Weighted cluster bounds for the extended Hubbard model of poly(2,5-furylene 2,5-thienylene)

An infinite chain of C8H4OS units is modelled by one π orbital on each of the sites A, B, C, D, F, G, L, M (carbon); E (two-coordinate oxygen); O (sulfur). Each cell's bonds, with the far end's cell offset in brackets, are of seven types:
  α: A–B, C–D, with t = 2.6
  β: F–G, L–M, with t = 2.6
  γ: B–C, with t = 2.2
  δ: D–F, M–A(1), with t = 2.2
  ζ: G–L, with t = 2.2
  θ: A–E, D–E, with t = 1.8
  ι: F–O, M–O, with t = 1.7
Coordination numbers are 3 for A, D, F and M, and 2 for B, C, E, G, L and O.

  H = Σ_bonds [−t T_ij + V q_i q_j] + Σ_sites [(U/2) q_i² + ε q_i],

with T_ij = Σ_σ (c†_iσ c_jσ + h.c.) and q_i = n_i − Z_i. Here V = 5 and U = 11; ε = 0, Z = 1 on A, B, C, D, F, G, L and M; ε = −2, Z = 2 on E; ε = 0, Z = 2 on O. Energies are in eV. There are n = 6/5 electrons per site, or 12 per cell, and e is the ground-state energy per site. How well do clusters of 2 to 7 sites bound e from below?

Bounds are rounded outwards (lower ones down, upper ones up), and levels are rounded down unless marked “about”. Unless stated otherwise, gaps and percentages come from the printed numbers.

Single bonds. Sharing each site's terms equally among its bonds writes H − μ Σ q_i, with μ = 8.5, as a sum of two-site operators h.
  α, 2 per cell (1 = A, 2 = B): h = −2.6 T_12 + 5 q_1 q_2 + (11/6) q_1² + 2.75 q_2² − (17/6) q_1 − 4.25 q_2. Its lowest level, with two electrons, is −5.6168.
  β, 2 per cell (1 = F, 2 = G): the same h as α.
  γ, 1 per cell (1 = B, 2 = C): h = −2.2 T_12 + 5 q_1 q_2 + 2.75(q_1² + q_2²) − 4.25(q_1 + q_2). Its lowest level, with two electrons, is −4.1571.
  δ, 2 per cell (1 = D, 2 = F): h = −2.2 T_12 + 5 q_1 q_2 + (11/6)(q_1² + q_2²) − (17/6)(q_1 + q_2). Its lowest level, with two electrons, is −2/3 − (2/15)√1114 ≥ −5.1169.
  ζ, 1 per cell (1 = G, 2 = L): the same h as γ.
  θ, 2 per cell (1 = A, 2 = E): h = −1.8 T_12 + 5 q_1 q_2 + (11/6) q_1² + 2.75 q_2² − (17/6) q_1 − 5.25 q_2. Its lowest level, with three electrons, is 1 − 0.2√106 ≥ −1.0592.
  ι, 2 per cell (1 = F, 2 = O): h = −1.7 T_12 + 5 q_1 q_2 + (11/6) q_1² + 2.75 q_2² − (17/6) q_1 − 4.25 q_2. Its lowest level, with three electrons, is 0.5 − 0.1√314 ≥ −1.2721.
A cell has ⟨Σ q_i⟩ = 0, so e ≥ [2 × (−5.6168) + 2 × (−5.6168) − 4.1571 + 2 × (−5.1169) − 4.1571 + 2 × (−1.0592) + 2 × (−1.2721)]/10 ≥ −4.5678.

Upper bounds come from trial states. Uncorrelated sites, filled at random so as to minimize just the on-site terms, have energy 0. A Hartree–Fock state (local spins up to 0.27, hardly any net spin) gives e ≤ −1.4156. Matrix-product states of bond dimension 16, 40 and 100 give e ≤ −1.6779, −1.6853 and −1.6856. A gap is the distance from a lower bound to −1.6856, relative to the energy 1.6856 gained over the uncorrelated sites.

Anderson's clusters. Averaging a ground state over the lattice's symmetries keeps its energy and gives equivalent terms equal means. The equivalent sites are A ~ D, B ~ C, F ~ M and G ~ L. So if a cluster operator h has the same total coefficient, for each type of term, as one cell of H − μ Σ q_i, then 10e = ⟨h⟩, which is at least the lowest level λ of h over all sectors of particle number and Sᶻ. Each bound has its own best μ, and a cluster's means refer to a mixture of the lowest states of h with the right density. Several clusters (I, II, …) may share h, and then their λ add. In equal sharing, each of them counts once for every symmetric copy that it has per cell. The table gives the lower bound on e when each total is shared equally, and when the shares are optimized. Sites are named by position, so B1 is site B of cell 1.
row | sites | shape | bonds | largest sector | equal weights | optimized | gap | seconds
(a) | A0 B0 C0; F0 G0 L0; D0 E0 F0; F0 G0 O0 | path; path; path; path | 1α 1γ; 1β 1ζ; 1δ 1θ; 1β 1ι | 9 | −3.2006 | −2.9005 | 72% | 0.2
(b) | A0 B0 C0; F0 G0 L0; D0 E0 F0; F0 M0 O0 | path; path; path; path | 1α 1γ; 1β 1ζ; 1δ 1θ; 2ι | 9 | −3.3760 | −2.8892 | 71% | 0.2
(c) | C0 D0 E0 F0; F0 G0 L0 O0; A0 B0 C0 D0 | star; path; path | 1α 1δ 1θ; 1β 1ζ 1ι; 2α 1γ | 36 | −2.6739 | −2.2523 | 34% | 0.2
(d) | C0 D0 E0 F0 G0; F0 G0 L0 M0 O0; A0 B0 C0 D0 E0 | tree; 5-ring; 5-ring | 1α 1β 1δ 1θ; 2β 1ζ 2ι; 2α 1γ 2θ | 100 | −2.3535 | −2.1029 | 25% | 0.5
(e) | B0 C0 D0 E0 F0; D0 F0 G0 L0 O0; A0 B0 C0 D0 E0 | tree; tree; 5-ring | 1α 1γ 1δ 1θ; 1β 1δ 1ζ 1ι; 2α 1γ 2θ | 100 | −2.3828 | −2.0314 | 21% | 0.8
(f) | C0 D0 E0 F0 G0 O0; B0 C0 D0 F0 G0 L0; A0 D0 E0 F0 M0 O0 | tree; path; path | 1α 1β 1δ 1θ 1ι; 1α 1β 1γ 1δ 1ζ; 1δ 2θ 2ι | 400 | −2.5999 | −2.0103 | 19% | 3
(g) | B0 C0 D0 E0 F0 G0 O0; C0 D0 F0 G0 L0 M0 O0; A0 B0 C0 D0 E0 F0 G0 | tree; 5-ring, two dangling sites; 5-ring, two dangling sites | 1α 1β 1γ 1δ 1θ 1ι; 1α 2β 1δ 1ζ 2ι; 2α 1β 1γ 1δ 2θ | 1225 | −2.1408 | −1.8044 | 7.0% | 9
(h) | B0 C0 D0 E0 F0 G0 O0; D0 F0 G0 L0 M0 O0 A1; M0 A1 B1 C1 D1 E1 F1 | tree; 5-ring, two dangling sites; 5-ring, two dangling sites | 1α 1β 1γ 1δ 1θ 1ι; 2β 2δ 1ζ 2ι; 2α 1γ 2δ 2θ | 1225 | −2.2371 | −1.7901 | 6.2% | 5
With equal weights (f) loses to some smaller cluster. Optimized, (d) with 5 sites beats every equal-weight row.

Number the sites as listed, from 1. Row (c) has bonds α 12, δ 24, θ 23 in I, β 12, ζ 23, ι 14 in II and α 12 34, γ 23 in III. In its certificate, at μ = 1.41, h is the sum over rows of the coefficient times the average of the operators.
operators | equal share | mean at equal shares (uncertified) | optimized coefficient, rounded
T_ij on α bonds, total −5.2:
  I: T_12 | 1/2 | 0.48 | −3.44
  III: T_12, T_34 | 1/2 | 0.95 | −1.76
q_i² on A and D, total 11:
  I: q_2² | 1/2 | 0.49 | 10.35
  III: q_1², q_4² | 1/2 | 0.15 | 0.65
q_i² on B and C, total 11:
  I: q_1² | 1/2 | 0.05 | 1.59
  III: q_2², q_3² | 1/2 | 0.45 | 9.41
q_i² on F and M, total 11:
  I: q_4² | 1/2 | 0.43 | 3.65
  II: q_1² | 1/2 | 0.51 | 7.35
q_i² on G and L, total 11:
  II: q_2² | 1/2 | 0.47 | 10.86
  II: q_3² | 1/2 | 0.10 | 0.14
q_i q_j on α bonds, total 10:
  I: q_1 q_2 | 1/2 | −0.03 | 6.51
  III: q_1 q_2, q_3 q_4 | 1/2 | −0.12 | 3.49
q_i on A and D, total −2.82:
  I: q_2 | 1/2 | −0.01 | −1.96
  III: q_1, q_4 | 1/2 | 0.00 | −0.86
q_i on B and C, total −2.82:
  I: q_1 | 1/2 | 0.01 | 0
  III: q_2, q_3 | 1/2 | 0.00 | −2.82
q_i on F and M, total −2.82:
  I: q_4 | 1/2 | 0.09 | −1.25
  II: q_1 | 1/2 | 0.07 | −1.57
q_i on G and L, total −2.82:
  II: q_2 | 1/2 | 0.04 | −2.29
  II: q_3 | 1/2 | 0.07 | −0.53
The terms that leave no choice add −4.4 T_24 − 3.6 T_23 + 5.5 q_3² + 10 q_2 q_4 + 10 q_2 q_3 − 3.41 q_3 on I; −5.2 T_12 − 2.2 T_23 − 3.4 T_14 + 5.5 q_4² + 10 q_1 q_2 + 5 q_2 q_3 + 10 q_1 q_4 − 1.41 q_4 on II; −2.2 T_23 + 5 q_2 q_3 on III.
With 0, 1, 2, … electrons the lowest levels are about 84.13, 33.85, 2.51, −7.54, −9.689, −9.686, −9.690, 1.58, 28.89 on I; 82.56, 40.80, 11.76, −1.82, −9.302, −9.310, −9.316, 2.51, 28.96 on II; 22.23, 7.11, −1.44, −2.66, −3.526, −3.531, −3.25, 2.56, 14.87 on III. The proved minima give e ≥ [−9.6896 − 9.3159 − 3.5313]/10 ≥ −2.2537. A separate certificate, not shown, has less rounded coefficients, and its own minima over all particle numbers give −2.2523. Equal weights let ⟨T_12⟩ in III exceed ⟨T_12⟩ in I by 0.47, and the optimum brings both to about 0.99.

Reweighting (c) gains 0.4216, or 43% of its gap at equal weights. By the unrounded bounds of separate runs, reweighting only q_i² gives 83% of that gain, only T_ij gives 3%, only q_i q_j gives 3% and only q_i gives 1%. Reweighting all but q_i² gives 4%, all but T_ij gives 95%, all but q_i q_j gives 99% and all but q_i gives 94%.

The gap 0.5667 of (c) splits among the terms of H by the difference of their uncertified means:
term | coefficient per site | mean in the bound | in the best trial state | part of the gap
T_ij on α bonds | −0.52 | 0.9852 | 1.5352 | −0.2860
T_ij on β bonds | −0.52 | 1.5449 | 1.5010 | 0.0228
T_ij on γ bonds | −0.22 | 1.5293 | 0.7535 | 0.1707
T_ij on δ bonds | −0.44 | 1.5578 | 0.5695 | 0.4349
T_ij on ζ bonds | −0.22 | 0.8338 | 0.8017 | 0.0071
T_ij on θ bonds | −0.36 | 0.5144 | 0.4868 | 0.0099
T_ij on ι bonds | −0.34 | 0.7900 | 0.5867 | 0.0691
q_i² on A and D | 1.1 | 0.4564 | 0.3539 | −0.1128
q_i² on B and C | 1.1 | 0.3685 | 0.3442 | −0.0267
q_i² on E | 0.55 | 0.0709 | 0.1094 | 0.0212
q_i² on F and M | 1.1 | 0.4295 | 0.3669 | −0.0689
q_i² on G and L | 1.1 | 0.3755 | 0.3477 | −0.0306
q_i² on O | 0.55 | 0.2557 | 0.1699 | −0.0472
q_i q_j on α bonds | 1 | −0.2003 | −0.2521 | −0.0518
q_i q_j on β bonds | 1 | −0.2937 | −0.2467 | 0.0470
q_i q_j on γ bonds | 0.5 | −0.2772 | −0.1259 | 0.0757
q_i q_j on δ bonds | 1 | −0.3228 | −0.1052 | 0.2176
q_i q_j on ζ bonds | 0.5 | −0.1718 | −0.1343 | 0.0188
q_i q_j on θ bonds | 1 | −0.0417 | −0.0515 | −0.0098
q_i q_j on ι bonds | 1 | −0.1810 | −0.0826 | 0.0984
q_i on E | −0.2 | −0.0699 | −0.1064 | 0.0073

Result: −1.7901 ≤ e ≤ −1.6856 eV, a gap of 6.2%. The lower bound comes from row (h), by a separate certificate that is not shown. The best mean-field energy found, −1.4156, is too high by 0.2700 to 0.3745.